Two strictly correlated electrons in a nanocrystal of 11 cubes

In continuous space, the density ρ is constant on unit cubes, listed with their lowest corners: A (0,0,0) 0.15, B (1,0,0) 0.1, C (0,1,0) 0.2, D (1,1,0) 0.2, E (0,0,1) 0.2, F (1,0,1) 0.2, G (0,1,1) 0.35, H (1,1,1) 0.3, J (0,2,1) 0.1, K (1,2,1) 0.1, L (0,1,2) 0.1. Pairs at distance d repel with w = 1/d. V is the least mean repulsion of any plan, a joint distribution of the 2 positions with density ρ.

Bounds on V are rounded outwards (lower ones down, upper ones up). Gaps come from the printed numbers.

With ∫rρ = (1.9, 2.55, 2.45) and ∫r²ρ = 10.40, the mean d² of a pair is at most about 2(10.40 − 16.12/2) = 4.68, which would need a fixed centre of mass. As w is falling and convex in d², V ≥ 0.462.

A plan on cell centres becomes a continuous one, with the same distances, when all particles slide together across their cells. This one gives V ≤ 0.596:
probability | cells | d² | repulsion, rounded
0.15 | AH | 3 | 0.577
0.1 | BG | 3 | 0.577
0.05 | CF | 3 | 0.577
0.15 | CH | 2 | 0.707
0.1 | DG | 2 | 0.707
0.1 | DL | 5 | 0.447
0.1 | EJ | 4 | 0.500
0.1 | EK | 5 | 0.447
0.15 | FG | 2 | 0.707

For a lower bound, take any plan and round each coordinate up or down at random, independently and without bias, to a mesh of spacing h. That adds a variance of h²/6 on average, so if w″ ≤ κ the repulsion rises by at most κh²/6 for each pair and axis, or κh²/2 in all. Lowering 1/d to (3c² − d²)/(2c³) for d < c makes κ = 2/c³. Whatever the plan, each cell's weight goes equally to its corners, giving node occupations m. So for any potential u on the nodes, the rounded plan costs at least the mesh bound, Σmu + min(repulsion − Σu), minimized over all their configurations. For h = 1 and c = 2.3, with an optimal u rounded:
y = 0, z = 0, x = 0, 1, 2: m = 0.01875, 0.03125, 0.0125; u = 0.007, 0.027, 0.007
y = 1, z = 0, x = 0, 1, 2: m = 0.04375, 0.08125, 0.0375; u = 0.076, 0.121, 0.059
y = 2, z = 0, x = 0, 1, 2: m = 0.025, 0.05, 0.025; u = 0.041, 0.08, 0.038
y = 0, z = 1, x = 0, 1, 2: m = 0.04375, 0.08125, 0.0375; u = 0.076, 0.121, 0.059
y = 1, z = 1, x = 0, 1, 2: m = 0.1125, 0.2125, 0.1; u = 0.169, 0.244, 0.152
y = 2, z = 1, x = 0, 1, 2: m = 0.08125, 0.15625, 0.075; u = 0.131, 0.203, 0.113
y = 3, z = 1, x = 0, 1, 2: m = 0.0125, 0.025, 0.0125; u = 0.031, 0.048, 0.02
y = 0, z = 2, x = 0, 1, 2: m = 0.025, 0.05, 0.025; u = 0.041, 0.08, 0.038
y = 1, z = 2, x = 0, 1, 2: m = 0.08125, 0.14375, 0.0625; u = 0.131, 0.203, 0.113
y = 2, z = 2, x = 0, 1, 2: m = 0.06875, 0.11875, 0.05; u = 0.092, 0.162, 0.075
y = 3, z = 2, x = 0, 1, 2: m = 0.0125, 0.025, 0.0125; u = 0, 0.031, 0
y = 1, z = 3, x = 0, 1: m = 0.0125, 0.0125; u = 0.031, 0.048
y = 2, z = 3, x = 0, 1: m = 0.0125, 0.0125; u = 0, 0.031
Rounded down, Σmu is 0.2608 and the minimum is 0.1635, with particles at (2, 1, 0) and (0, 1, 2).

Finer meshes, with upper bounds from sliding plans across cells of side h (the best of which stands for V in gap/V), give
h | nodes | c | mesh bound | κh²/2, rounded up | V ≥ | V ≤ | gap/V | time
1 | 37 | 2.3 | 0.424 | 0.083 | 0.341 | 0.596 | 51% | 0.01 s
1/2 | 173 | 2.1 | 0.467 | 0.027 | 0.440 | 0.516 | 15% | 0.05 s
1/3 | 475 | 2 | 0.479 | 0.014 | 0.465 | 0.503 | 7.6% | 0.3 s
1/4 | 1009 | 2 | 0.4826 | 0.0079 | 0.4747 | 0.4988 | 4.8% | 2 s

Averages over the finest plan (uncertified):
one electron in | its partner's position | distance
A, around (0.5, 0.5, 0.5) | (1.2, 1.8, 1.7) | 2.0
B, around (1.5, 0.5, 0.5) | (0.6, 1.7, 1.7) | 2.0
C, around (0.5, 1.5, 0.5) | (1.4, 1.1, 1.9) | 2.0
D, around (1.5, 1.5, 0.5) | (0.4, 1.1, 1.9) | 2.0
E, around (0.5, 0.5, 1.5) | (1.4, 2.0, 1.0) | 2.0
F, around (1.5, 0.5, 1.5) | (0.5, 1.9, 1.1) | 2.0
G, around (0.5, 1.5, 1.5) | (1.6, 1.0, 0.8) | 2.0
H, around (1.5, 1.5, 1.5) | (0.3, 1.0, 0.9) | 2.0
J, around (0.5, 2.5, 1.5) | (1.2, 0.7, 1.2) | 2.1
K, around (1.5, 2.5, 1.5) | (0.7, 0.7, 1.2) | 2.1
L, around (0.5, 1.5, 2.5) | (1.1, 1.3, 0.6) | 2.1